Three particles on a line with contact forces, of masses 3, 3 and 2

In the 1D continuum (ħ = 1), three particles with masses 3, 3 and 2 have
H = p₁²/6 + p₂²/6 + p₃²/4 − 3δ(x₁₂) − 2δ(x₁₃) − 2δ(x₂₃).
E is the bottom of the spectrum at zero total momentum, with no exchange symmetry imposed. Here xᵢⱼ = xᵢ − xⱼ.

Final and intermediate bounds are rounded outwards (lower ones down, upper ones up). Percentage gaps come from the printed bounds.

1. Pairs. If the momentum k is conjugate to a separation x, the lowest level of ak² − gδ(x) is −g²/(4a). A sum of such terms is at least the sum of their minima, and repulsions can be dropped. If each particle splits its kinetic energy equally among its pairs, they get a = 1/6, 5/24, 5/24, and E ≥ −(9/(1/6) + 2·4/(5/24))/4 = −23.1.

2. Better shares. Each of these momenta is conjugate to its pair's separation, and is squared using p₁ + p₂ + p₃ = 0:
k₁₂ = p₁/2 − p₂/2, k₁₂² = p₁²/2 + p₂²/2 − p₃²/4
k₁₃ = p₁/3 − 2p₃/3, k₁₃² = p₁²/3 − 2p₂²/9 + 2p₃²/3
k₂₃ = p₂/3 − 2p₃/3, k₂₃² = −2p₁²/9 + p₂²/3 + 2p₃²/3
The kinetic energy is at least 0.28k₁₂² + 0.24k₁₃² + 0.24k₂₃², term by term:
p₁²: (1/2)·0.28 + (1/3)·0.24 − (2/9)·0.24 = 1/6
p₂²: (1/2)·0.28 − (2/9)·0.24 + (1/3)·0.24 = 1/6
p₃²: −(1/4)·0.28 + (2/3)·0.24 + (2/3)·0.24 = 1/4
So E ≥ −(9/0.28 + 2·4/0.24)/4 = −1375/84 ≥ −16.37.

3. Local energy. The kinks of ψ = exp(−0.3(15|x₁₂| + 8|x₁₃| + 8|x₂₃|)) cancel every δ. With the particles in a given order, ψ decays along each gap at a rate that sums the coefficients across it. Let Q = Σ (change of rate at a particle)²/(its mass). With rates in units of 0.3, Hψ/ψ = −0.045Q. Up to symmetry, with relative multiplicities marked ×, the orders are
123 (×2): rates 23, 16; Q = 23²/3 + 7²/3 + 16²/2 = 962/3
132: rates 23, 23; Q = 23²/3 + 23²/3 = 1058/3
By Barta's inequality the worst order, 132, gives E ≥ −0.045·(1058/3) = −15.87.

4. The same ψ as a trial state. An order's weight is its relative multiplicity (1 unless marked) over the product of its rates:
Σ weights = 2/368 + 1/529 = 31/4232 ≤ 0.0073252,
Σ weights·Q = (1924/3)/368 + (1058/3)/529 = 665/276 ≥ 2.4094,
so E ≤ −0.045·2.4094/0.0073252 ≤ −14.80.

Result: −15.87 ≤ E ≤ −14.80. Relative to the trial state's total binding, 14.80, the gaps are 56.1% (equal shares), 10.6% (tuned shares) and 7.2% (local energy). Orders equivalent to 132 hold 25.8% of ψ², and those equivalent to 123, with the largest weight, hold 74.2%.

The same argument bounds each pair of fragments. Their largest Q add up to one of these values, each shown for one split:
23 and 1: 8²/3 + 8²/2 = 160/3
12 and 3: 15²/3 + 15²/3 = 150
So the break-up threshold is at least −0.045·150 = −6.75, and the cluster is bound by at least 8.05.

Second case. Three particles with masses 2, 3 and 3 have
H = p₁²/4 + p₂²/6 + p₃²/6 − 2δ(x₁₂) − δ(x₁₃) − δ(x₂₃).

1. Pairs. If each particle splits its kinetic energy equally among its pairs, they get a = 5/24, 5/24, 1/6, and E ≥ −(4/(5/24) + 1/(5/24) + 1/(1/6))/4 = −7.5.

2. Better shares. Each of these momenta is conjugate to its pair's separation, and is squared using p₁ + p₂ + p₃ = 0:
k₁₂ = 0.58p₁ − 0.42p₂, k₁₂² = 0.58p₁² + 0.42p₂² − 0.2436p₃²
k₁₃ = 0.4p₁ − 0.6p₃, k₁₃² = 0.4p₁² − 0.24p₂² + 0.6p₃²
k₂₃ = p₂/3 − 2p₃/3, k₂₃² = −2p₁²/9 + p₂²/3 + 2p₃²/3
The kinetic energy is at least 0.361k₁₂² + 0.208k₁₃² + 0.194k₂₃², term by term:
p₁²: 0.58·0.361 + 0.4·0.208 − (2/9)·0.194 ≤ 1/4
p₂²: 0.42·0.361 − 0.24·0.208 + (1/3)·0.194 ≤ 1/6
p₃²: −0.2436·0.361 + 0.6·0.208 + (2/3)·0.194 ≤ 1/6
So E ≥ −(4/0.361 + 1/0.208 + 1/0.194)/4 ≥ −5.261.

3. Local energy. The kinks of ψ = exp(−0.3(8|x₁₂| + 4|x₁₃| + 5|x₂₃|)) cancel every δ. With rates in units of 0.3, Hψ/ψ = −0.045Q. Up to symmetry the orders are
123: rates 12, 9; Q = 12²/2 + 3²/3 + 9²/3 = 102
132: rates 12, 13; Q = 12²/2 + 1²/3 + 13²/3 = 386/3
213: rates 13, 9; Q = 13²/3 + 4²/2 + 9²/3 = 274/3
By Barta's inequality the worst order, 132, gives E ≥ −0.045·(386/3) = −5.79.

4. The same ψ as a trial state.
Σ weights = 1/108 + 1/156 + 1/117 = 17/702 ≤ 0.024217,
Σ weights·Q = 102/108 + (386/3)/156 + (274/3)/117 = 895/351 ≥ 2.5498,
so E ≤ −0.045·2.5498/0.024217 = −1881/397 ≤ −4.738.

Result: −5.261 ≤ E ≤ −4.738. Relative to the trial state's total binding, 4.738, the gaps are 58.3% (equal shares), 11.0% (tuned shares) and 22.2% (local energy). Orders equivalent to 132 hold 26.5% of ψ², and those equivalent to 123, with the largest weight, hold 38.2%.

The same argument bounds each pair of fragments. Their largest Q add up to one of these values, each shown for one split:
23 and 1: 5²/3 + 5²/3 = 50/3
13 and 2: 4²/2 + 4²/3 = 40/3
12 and 3: 8²/2 + 8²/3 = 160/3
So the break-up threshold is at least −0.045·(160/3) = −2.4, and the cluster is bound by at least 2.338.